Moment hierarchy for the mixed-field Ising antiferromagnet on the orthorhombic lattice, J = (1, 0.4, 0.5), g = 2, h = 1

Spins 1/2 with Pauli matrices X, Y, Z sit on the infinite orthorhombic lattice (a simple cubic lattice with one coupling for each axis). Its 3D cell has one site (A), and A(1,0,0) is A shifted by (1,0,0) cells. Each cell's three bonds form three symmetry classes:
class 1, J₁ = 1: A–A(1,0,0) (making chains)
class 2, J₂ = 0.4: A–A(0,1,0) (making chains)
class 3, J₃ = 0.5: A–A(0,0,1) (making chains)
H = Σ J ZᵢZⱼ − h Σ Xᵢ − g Σ Zᵢ counts each bond once, with g = 2 and h = 1. Bound the ground-state energy per site, e.

Bounds and proved ranges are rounded outwards (lower ends down, upper ends up). Gaps and percentages come from the printed numbers.

Let z₁, z₂, z₃ be the means of ⟨ZZ⟩ over each class, x that of ⟨X⟩ over the sites and m that of ⟨Z⟩ over the sites. Then e = z₁ + 0.4 z₂ + 0.5 z₃ − x − 2m. Squares give a first bound. Products are symmetrized, so that anticommuting strings cancel, and a string outside H is bounded by ±1.
Call A site 0 and A(1,0,0), A(−1,0,0), A(0,1,0), A(0,−1,0), A(0,0,1), A(0,0,−1) sites 1 to 6, with T₁ = Z₀Z₁+Z₀Z₂, T₂ = Z₀Z₃+Z₀Z₄, T₃ = Z₀Z₅+Z₀Z₆, T₄ = X₀ and T₅ = Z₀. For V = −2.03 − 0.47 T₁ − 0.19 T₂ − 0.23 T₃ + 0.94 T₄ + T₅,
  0 ≤ V² = 4.1209 + 1.9082 T₁ + 0.7714 T₂ + 0.9338 T₃ − 3.8164 T₄ − 4.06 T₅ + 0.2209 T₁² + 0.1786 T₁T₂ + 0.2162 T₁T₃ − 0.8836 T₁T₄ − 0.94 T₁T₅ + 0.0361 T₂² + 0.0874 T₂T₃ − 0.3572 T₂T₄ − 0.38 T₂T₅ + 0.0529 T₃² − 0.4324 T₃T₄ − 0.46 T₃T₅ + 0.8836 T₄² + 1.88 T₄T₅ + T₅².
On average T₁ = 2z₁, T₂ = 2z₂, T₃ = 2z₃, T₄ = x, T₅ = m, T₁² ≤ 4, T₁T₂ ≤ 4, T₁T₃ ≤ 4, T₁T₄ = 0, T₁T₅ = 2m, T₂² ≤ 4, T₂T₃ ≤ 4, T₂T₄ = 0, T₂T₅ = 2m, T₃² ≤ 4, T₃T₄ = 0, T₃T₅ = 2m, T₄² = 1, T₄T₅ = 0 and T₅² = 1, so 3.8164 z₁ + 1.5428 z₂ + 1.8676 z₃ − 3.8164 x − 7.62 m ≥ −9.1729.
Multiplying by 0.262 gives e ≥ −2.4033 + R, with the remainder R = 0.00011 z₁ − 0.00422 z₂ + 0.01069 z₃ − 0.00011 x − 0.00356 m (rounded away from zero). Since z₁ ≥ −1, z₂ ≤ 1, z₃ ≥ −1, x ≤ 1 and m ≤ 1, R ≥ −0.01869. So e ≥ −2.4220.

Any state bounds e from above. These repeat a unit along the given cell vectors, perhaps with commuting or disjoint gates on top, so that interval arithmetic can evaluate them on the infinite lattice.
optimized unit | repeated by | e ≤
two unentangled spins | (1,1,0) (1,0,1) (0,1,1) | −2.0762
two spins with 6 commuting gates exp(−iθSᶻSᶻ), one a bond, in local axes | (1,1,0) (1,0,1) (0,1,1) | −2.0773
one 16-site cluster | (2,2,0) (2,−1,1) (1,−1,−2) | −2.0770
one 16-site cluster joined by four 4-site gates | (2,−1,−1) (1,2,1) (0,2,−2) | −2.0772

The matrix ⟨P†Q⟩ over any list of operators is positive semidefinite in every state. A ground state averaged over symmetries keeps its energy, so entries can be equated under translations and 8 point operations, and many vanish or coincide by spin symmetries and time reversal. Optimizing over the remaining entries, or moments, is a semidefinite program, whose dual certificate is verified in interval arithmetic. The list is centred on A, with 1 included, and reach is the sum of an operator's sites' distances from the centre, in bonds. For example, with A, A(1,0,0), A(0,1,0), A(0,0,1) as sites 0 to 3, the matrix's real part includes
P \ Q | Z₀ | Z₁ | Z₂ | Z₃ | iY₀
Z₀ | 1 | z₁ | z₂ | z₃ | x
Z₁ | z₁ | 1 | ⟨Z₁Z₂⟩ | ⟨Z₁Z₃⟩ | 0
Z₂ | z₂ | ⟨Z₁Z₂⟩ | 1 | ⟨Z₂Z₃⟩ | 0
Z₃ | z₃ | ⟨Z₁Z₃⟩ | ⟨Z₂Z₃⟩ | 1 | 0
iY₀ | x | 0 | 0 | 0 | 1

rung | operators added (how many) | moments | e ≥ | relative gap to −2.0773 | uncertified z₁, z₂, z₃, x, m | seconds
1 | X, Y, Z to reach 1 (21); H's own bond strings to reach 1 (6) | 53 | −2.1135 | 1.7% | −0.82, −0.81, −0.81, 0.41, 0.08 | <0.1
2 | X, Y, Z to reach 3 (189); H's own bond strings to reach 3 (36) | 601 | −2.0962 | 0.91% | −0.83, −0.82, −0.83, 0.38, 0.07 | 1
3 | other Pauli strings on bonds to reach 1 (48) | 1357 | −2.0796 | 0.11% | −0.85, −0.84, −0.84, 0.35, 0.06 | 3
4 | H's own bond strings to reach 7 (264) | 2800 | −2.0794 | 0.10% | −0.85, −0.84, −0.84, 0.35, 0.06 | 25

Starting from rung 3's −2.0796, each group of operators is either dropped or extended by one shell:
operators | e ≥ if dropped | next reach (how many) | moments | e ≥ if extended
X, Y, Z | −2.0883 | not run | – | –
H's own bond strings | −2.0799 | 5 (114) | 1903 | −2.0795
other Pauli strings on bonds | −2.0962 | not run | – | –
Dropping other Pauli strings on bonds costs most, 0.0166 or 722% of that rung's gap.

Rung 4 raises the −2.4220 worked out above to −2.0794, with a separate certificate that isn't printed. So −2.0794 ≤ e ≤ −2.0773. Diagonalizing 16 sites with periods (2,2,0) (2,−1,1) (1,−1,−2) gives an uncertified −2.0774. Minimizing and maximizing a mean under rung 3 and e ≤ −2.0773 bounds it too.
symmetry-averaged mean | rung 4, uncertified | best trial state | proved range
z₁ | −0.846 | −0.849 | −0.880 to −0.808
z₂ | −0.844 | −0.848 | −0.878 to −0.805
z₃ | −0.845 | −0.848 | not run
x | 0.353 | 0.347 | not run
m | 0.060 | 0.059 | 0.044 to 0.079
ZZ on A–A(1,1,0) (2 steps) | 0.852 | not run | 0.815 to 0.883
ZZ on A–A(1,0,1) (2 steps) | 0.852 | not run | 0.816 to 0.883
ZZ on A–A(1,1,1) (3 steps) | −0.842 | not run | −0.878 to −0.801
ZZ on A–A(2,1,0) (3 steps) | −0.842 | not run | not run
ZZ on A–A(2,1,1) (4 steps) | 0.851 | not run | not run

At other values of g, rung 3 and a state with commuting gates, its repeating unit and angles chosen afresh for each row, give these bounds, beside some of the rung's uncertified means:
g | e ≥ | e ≤ | relative gap | m | ZZ on A–A(1,1,0)
0.5 | −2.0356 | −2.0343 | 0.064% | 0.01 | 0.92
1 | −2.0427 | −2.0413 | 0.069% | 0.02 | 0.91
1.5 | −2.0562 | −2.0545 | 0.083% | 0.04 | 0.89
2.5 | −2.1204 | −2.1169 | 0.17% | 0.11 | 0.77
3 | −2.1965 | −2.1901 | 0.29% | 0.21 | 0.63
4 | −2.6369 | −2.6281 | 0.33% | 0.69 | 0.49